Thermal correlation of the spin-½ XY antiferromagnet on the trimerized chain at T = 4

The infinite trimerized chain has sites A, B and C in each cell (x). With a bare letter meaning cell 0, the bonds of type 1 are the translates of A–B and B–C; those of type 2 are the translates of A–C(−1). Each site has Pauli matrices X, Y, Z, and H is the sum of XᵢXⱼ + YᵢYⱼ over bonds of type 1 and (1/4) XᵢXⱼ + (1/4) YᵢYⱼ over bonds of type 2. Bound ⟨X₁X₂⟩, where spin 1 is on A and spin 2 is on B, in any equilibrium state at temperature T = 4 that has all of H's symmetries.

Bounds are rounded outwards (lower ones down, upper ones up), unless marked "about". Gaps come from the printed numbers.

In equilibrium no local operator a can lower the free energy, which gives the energy–entropy balance ⟨a†[H,a]⟩/T ≥ ⟨a†a⟩ ln(⟨a†a⟩/⟨aa†⟩). The right side is convex, and so at least its tangent (1 + t)⟨a†a⟩ − c⟨aa†⟩ whenever c ≥ eᵗ.

Number the nearby sites 3 = C(−1), 4 = C. Then [H, X₁] = −2iZ₁Y₂ − (1/2)iZ₁Y₃ and [H, Z₁] = −2iY₁X₂ + 2iX₁Y₂ − (1/2)iY₁X₃ + (1/2)iX₁Y₃, and so on. Symmetry, with complex conjugation, reduces the averages needed below to m₁ = ⟨X₁X₂⟩, m₂ = ⟨Z₁Z₂⟩, m₃ = ⟨X₁X₄⟩, m₄ = ⟨X₁X₃⟩ and m₅ = ⟨X₂X₃⟩. Each inequality is scaled to whole numbers.

For a lower bound:
a = X₁X₂ + Y₁Y₂ − Z₁Z₂ has ⟨a†a⟩ = 3 + 4m₁ − 2m₂, ⟨aa†⟩ = 3 + 4m₁ − 2m₂ and ⟨a†[H,a]⟩ = −8m₁ − 8m₃ − 2m₄ − 2m₅, and with t = 0, c = 1 gives −4m₁ − 4m₃ − m₄ − m₅ ≥ 0.
a = X₂ − X₁ − iY₁Z₂ + iZ₁Y₂ has ⟨a†a⟩ = 4 − 8m₁ − 4m₂, ⟨aa†⟩ = 4 + 4m₂ and ⟨a†[H,a]⟩ = 8 − 24m₁ − 8m₂ + 8m₃ − 2m₄ + 2m₅, and with t = 1, c = 11/4 gives 10 + 20m₁ + 34m₂ + 4m₃ − m₄ + m₅ ≥ 0.
a = Z₂ − iX₁Y₂ + iY₁X₂ − Z₁ has ⟨a†a⟩ = 4 − 8m₁ − 4m₂, ⟨aa†⟩ = 4 + 8m₁ − 4m₂ and ⟨a†[H,a]⟩ = 16 − 40m₁ − 16m₂ + 8m₃ − 2m₄ + 2m₅, and with t = 3/2, c = 9/2 gives 24 + 92m₁ − 24m₂ + 4m₃ − m₄ + m₅ ≥ 0.
Added with weights 5, 2, 3, these make 92 + 296m₁ − 4m₂ − 10m₄ ≥ 0. As no m exceeds 1 in size, m₁ ≥ −53/148, about −0.358.

For an upper bound:
a = X₁ + iZ₁Y₂ has ⟨a†a⟩ = 2 + 2m₁, ⟨aa†⟩ = 2 − 2m₁ and ⟨a†[H,a]⟩ = −4 − 6m₁ − (3/2)m₄ − m₅, and with t = −1/4, c = 11/14 gives −52 − 256m₁ − 21m₄ − 14m₅ ≥ 0.
The positive operator (1 + X₂X₃)(1 + X₁X₃) gives 1 + m₁ + m₄ + m₅ ≥ 0.
Added with weights 1, 12, these make −40 − 244m₁ − 9m₄ − 2m₅ ≥ 0. As no m exceeds 1 in size, m₁ ≤ −29/244, about −0.119.

Imposing this for every a on k connected sites, at 12 equally spaced t up to ±1.1, with stationarity and positive density matrices on k + 1 sites, is a semidefinite program. Gaps are relative to the size of a 14-site cluster's uncertified −0.24.
k | shapes of k sites | unknown averages | m₁ ≥ | m₁ ≤ | gap | time
1 | 2 | 4 | −1.000 | 0.003 | 418% | 0.2 s
2 | 2 | 8 | −0.295 | −0.196 | 41% | 0.2 s
3 | 2 | 32 | −0.253 | −0.229 | 10% | 0.9 s
4 | 2 | 89 | −0.2442 | −0.2343 | 4.1% | 18 s

At k = 4, the range is [−0.705, 0.705] without the balance inequalities, [−0.459, −0.234] with only the negative t, [−0.245, −0.169] with only the positive t, and [−0.248, −0.226] with four t up to ±0.9. Leaving out stationarity changes neither end by as much as 0.001. At other temperatures, with the t spaced to suit, it is [−0.063, −0.062] at T = 16, [−0.125, −0.122] at T = 8, [−0.445, −0.405] at T = 2 and [−0.644, −0.571] at T = 1.